A three-state model of the electron repulsion of cyclic P₃⁺, bounded by hand

P₃⁺ is an equilateral triangle in the yz plane with a vertex on the z axis. It has P–P = 2.12 Å. Take the Coulomb Hamiltonian Ĥ of 12 electrons (32 more are frozen) in 9 orbitals: 5e′⁴ 5a₁′² 2a₂″² 6e′⁴ of Hartree–Fock (RHF) in cc-pVDZ, and the lowest 3 of the 5 virtual combinations closest to the STO-3G space. A is the electron repulsion, Σ1/r_ij over pairs of the 12 active electrons (in Eh).

Keep only the RHF determinant Φ and the normalized parts 2a₂″ 6e′ → 2e″ 2a₂′ of ĤΦ and 2a₂″² → 2e″² of AΦ. In that order, rounding defines a finite model. With rows separated by semicolons, the energy above Φ's, in 0.01 Eh, is
H = [0, 13, 10; 13, 71, 9; 10, 9, 62],
and A = 18.5035 + 0.01B, with
B = [0, 13, 10; 13, 32, 9; 10, 9, 22].
Enclose ⟨B⟩ in the lowest eigenvector ψ of H, whose eigenvalue is E₀. Bounds are rounded outwards.

The bounds on s² and 2sΔ, and the second proof's energy U, are rounded up before they are used. Widths and the percentage come from the printed numbers.

Without its first row and column, H has Gershgorin discs that start at 71 − 9 = 62 and 62 − 9 = 53. By interlacing, its second eigenvalue is at least β = 53. The discs of B give −23 ≤ B ≤ 54. A trial vector with mean energy U and variance σ² is within an angle of ψ whose sine s obeys s² ≤ σ²/(σ² + (β − U)²). If B has mean b and variance Δ² in it, splitting ψ along and across it gives b − 2sΔ − s²(b + 23) ≤ ⟨B⟩ ≤ b + 2sΔ + s²(54 − b).

Φ itself has U = b = 0, σ² = 13² + 10² = 269 and Δ² = 13² + 10² = 269. So s² ≤ 269/(269 + 53²) ≈ 0.0874, 2sΔ ≤ 9.70, and ⟨B⟩ lies in [−12, 15].

First-order perturbation theory gives (1, −13/71, −10/62), and 20 times that rounds to v = (20, −4, −3). Then v·v = 425, Hv = (−82, −51, −22) and Bv = (−82, 105, 98), so U = −1370/425 ≈ −3.2235, σ² = 9809/425 − U² ≈ 12.689, b = −2354/425 ≈ −5.539 and Δ² = 27353/425 − b² ≈ 33.68. So s² ≤ 12.689/(12.689 + 56.224²) ≈ 0.00400, 2sΔ ≤ 0.735, and ⟨B⟩ lies in [−6.4, −4.5].

Correcting each entry but the first by its residual over H_ii − U gives (20, −4 + 63.9/74.2, −3 + 31.7/65.2), and 5 times that rounds to v = (100, −16, −13). Then v·v = 10425, Hv = (−338, 47, 50) and Bv = (−338, 671, 570), so U = −35202/10425 ≈ −3.37669065, σ² = 118953/10425 − U² ≈ 0.0083200, b = −51946/10425 ≈ −4.983 and Δ² = 889385/10425 − b² ≈ 60.48. So s² ≤ 0.0083200/(0.0083200 + 56.377²) ≈ 2.62×10⁻⁶, 2sΔ ≤ 0.0252, and ⟨B⟩ lies in [−5.009, −4.957].

A second proof needs no gap. If H + λB − L is positive, its mean in ψ gives λ⟨B⟩ ≥ L − E₀ ≥ L − U, with U = −3.37669 from the last v. Each L is just under the lowest eigenvalue of H + λB, found numerically, at the best of 12 round λ of each sign. For λ = 0.01 and L = −3.42672 that matrix is [3.42672, 13.13, 10.1; 13.13, 74.74672, 9.09; 10.1, 9.09, 65.64672]. Eliminating from the last row up, exactly but shown rounded, leaves [1.872796, 11.731469; 11.731469, 73.488042], and finally 1.872796 − 11.731469²/73.488042 ≈ 1×10⁻⁵. All pivots are positive, so ⟨B⟩ ≥ (−3.42672 + 3.37669)/0.01 = −5.003.

For λ = −0.01 and L = −3.3271 that matrix is [3.3271, 12.87, 9.9; 12.87, 74.0071, 8.91; 9.9, 8.91, 65.1071]. Eliminating from the last row up, exactly but shown rounded, leaves [1.821734, 11.515171; 11.515171, 72.787754], and finally 1.821734 − 11.515171²/72.787754 ≈ 1×10⁻⁵. All pivots are positive, so ⟨B⟩ ≤ (−3.3271 + 3.37669)/(−0.01) = −4.959.

The second proof's interval is 1.2 times narrower than the first proof's best. Together they put ⟨B⟩ in [−5.003, −4.959], and this model's ⟨A⟩ in [18.45347, 18.45391] Eh. Diagonalization (uncertified) gives E₀ = −3.37683, a second eigenvalue of 56.5 against β = 53, and ⟨B⟩ = −4.981, of whose size the width is 0.88%. With all ¹A₁ states of these orbitals, ⟨A⟩ would be 18.417; the bounds cover neither the truncation nor the rounding.